Bottom of the lowest band, from local energies, in a tetragonal lattice with space group P4₂/mnm

A particle in the infinite continuum has H = −∇² + V, where

V = −4 C₁ + 1.5 C₂
C₁ = sin x sin y cos z
C₂ = sin 2x sin y + sin x sin 2y

The coordinates are the phases bᵢ·r of the cell's reciprocal basis, so ∇² = ∂x² + ∂y² + 0.75∂z², with energies in units of ħ²b₁²/2m. Reciprocal vectors G = (h, j, l) have integer entries, and |G|² = h² + j² + 0.75l². Bound the least energy E₀, which is measured from V's mean.

Bounds are rounded outwards (lower ones down, upper ones up). Percentages come from the printed numbers.

Term by term V ≥ −(4×1 + 1.5×2) = −7, and subdividing the cell proves V ≥ v = −5.38. To improve on E₀ ≥ −5.38, write H = (∇ + ∇S)†·(∇ + ∇S) + ε, with S real and periodic. Here ε = V + ∇²S − |∇S|² is the local energy of exp(−S). The first term is nonnegative and annihilates exp(−S), so min ε ≤ E₀ ≤ max ε (Barta).

Build S from C₁ and C₂. Each symmetrized wave C below has −∇²C = tC, so its coefficient in ∇Cᵢ·∇Cⱼ is that in CᵢCⱼ times (tᵢ + tⱼ − t)/2.

wave | t | size at most
C₁ | 2.75 | 1
C₂ | 5 | 2
C₃ = cos x cos z + cos y cos z | 1.75 | 2
C₄ = cos x cos y | 2 | 1
C₅ = cos 2z | 3 | 1
C₆ = cos 2x + cos 2y | 4 | 2
C₇ = cos 2x cos y cos z + cos x cos 2y cos z | 5.75 | 2
C₈ = cos 2x cos 2z + cos 2y cos 2z | 7 | 2
C₉ = cos 2x cos 2y | 8 | 1
C₁₀ = cos 3x cos z + cos 3y cos z | 9.75 | 2
C₁₁ = cos 3x cos y + cos x cos 3y | 10 | 2
C₁₂ = cos 2x cos 2y cos 2z | 11 | 1
C₁₃ = cos 3x cos 2y cos z + cos 2x cos 3y cos z | 13.75 | 2
C₁₄ = cos 4x + cos 4y | 16 | 2
C₁₅ = cos 3x cos 3y | 18 | 1
C₁₆ = cos 4x cos 2y + cos 2x cos 4y | 20 | 2

C₁² = 1/8 + (1/8) C₅ − (1/8) C₆ − (1/8) C₈ + (1/8) C₉ + (1/8) C₁₂, so |∇C₁|² = 11/32 + (5/32) C₅ − (3/32) C₆ + (3/32) C₈ − (5/32) C₉ − (11/32) C₁₂
C₁C₂ = (1/4) C₃ − (1/4) C₇ − (1/4) C₁₀ + (1/4) C₁₃, so ∇C₁·∇C₂ = (3/4) C₃ − (1/4) C₇ + (1/4) C₁₀ − (3/4) C₁₃
C₂² = 1/2 + (1/2) C₄ − (1/4) C₆ − (1/2) C₁₁ − (1/4) C₁₄ + (1/2) C₁₅ + (1/4) C₁₆, so |∇C₂|² = 5/2 + 2 C₄ − (3/4) C₆ + (3/4) C₁₄ − 2 C₁₅ − (5/4) C₁₆

For S = s₁C₁ + s₂C₂, ε has mean −0.34375 s₁² − 2.5 s₂², and its terms include C₁ times −4 − 2.75 s₁ and C₂ times 1.5 − 5 s₂.

The coefficients −16/11 and 0.3 would make ∇²S cancel V. Tuned for a term-by-term estimate, S = −0.13 C₁ + 0.3 C₂ gives
ε = −0.230809375 − 3.6425 C₁ + 0.0585 C₃ − 0.18 C₄ − 0.002640625 C₅ + 0.069084375 C₆ − 0.0195 C₇ − 0.001584375 C₈ + 0.002640625 C₉ + 0.0195 C₁₀ + 0.005809375 C₁₂ − 0.0585 C₁₃ − 0.0675 C₁₄ + 0.18 C₁₅ + 0.1125 C₁₆.
The waves add up to at most 4.827 in size, so E₀ ≥ −5.06.

Tuned for the true minimum, S = −0.79 C₁ + 0.23 C₂ gives
ε = −0.346784375 − 1.8275 C₁ + 0.35 C₂ + 0.27255 C₃ − 0.1058 C₄ − 0.097515625 C₅ + 0.098184375 C₆ − 0.09085 C₇ − 0.058509375 C₈ + 0.097515625 C₉ + 0.09085 C₁₀ + 0.214534375 C₁₂ − 0.27255 C₁₃ − 0.039675 C₁₄ + 0.1058 C₁₅ + 0.066125 C₁₆.
At (π/2, π/2, 0), ε ≈ −2.25, and subdivision proves −2.26 ≤ ε ≤ 2.1 everywhere.

Since min ε is concave in S, it can be maximized numerically, and then proved by subdivision. The listed waves join S in order of their terms' sizes in the last ε above. The shortfall is measured from the upper end of −1.128 ≤ E₀ ≤ −1.127, which Ritz's method and a Schur complement give in 620 fully symmetric functions (the ground state is positive, so it has that symmetry).

waves in S | rounded coefficients of C₁, C₂ | E₀ ≥ | relative shortfall | time
C₁ and C₂ | −0.79, 0.23 | −2.26 | 101% | 71 ms
+ C₃, C₁₃ | −1.1, 0.21 | −1.83 | 62% | 0.3 s
+ C₆, C₇, C₁₂ | −1.2, 0.21 | −1.54 | 37% | 5.2 s
+ C₄, C₈, C₁₀, C₁₅, C₁₆ | −1.2, 0.22 | −1.47 | 30% | 0.7 s
+ C₅, C₉, C₁₁, C₁₄ | −1.1, 0.26 | −1.42 | 26% | 0.7 s
+ 16 more from the previous row's ε | −1.3, 0.25 | −1.25 | 11% | 1.4 s

Add one wave to C₁ and C₂ and optimize again, for six of the 14 others. C₃ with a rounded coefficient of 0.24 gives E₀ ≥ −1.89 (removing 33% of the shortfall), C₁₂ with 0.048 gives −2.15 (9.7%) and C₁₃ with −0.034 gives −1.96 (26%). C₆, C₇ and C₁₀ each remove little or nothing.

Second-order perturbation theory gives −4²×(1/8)/2.75 − 1.5²×(1/2)/5 ≈ −0.9523, which is provably too high, by about 16% of |E₀|.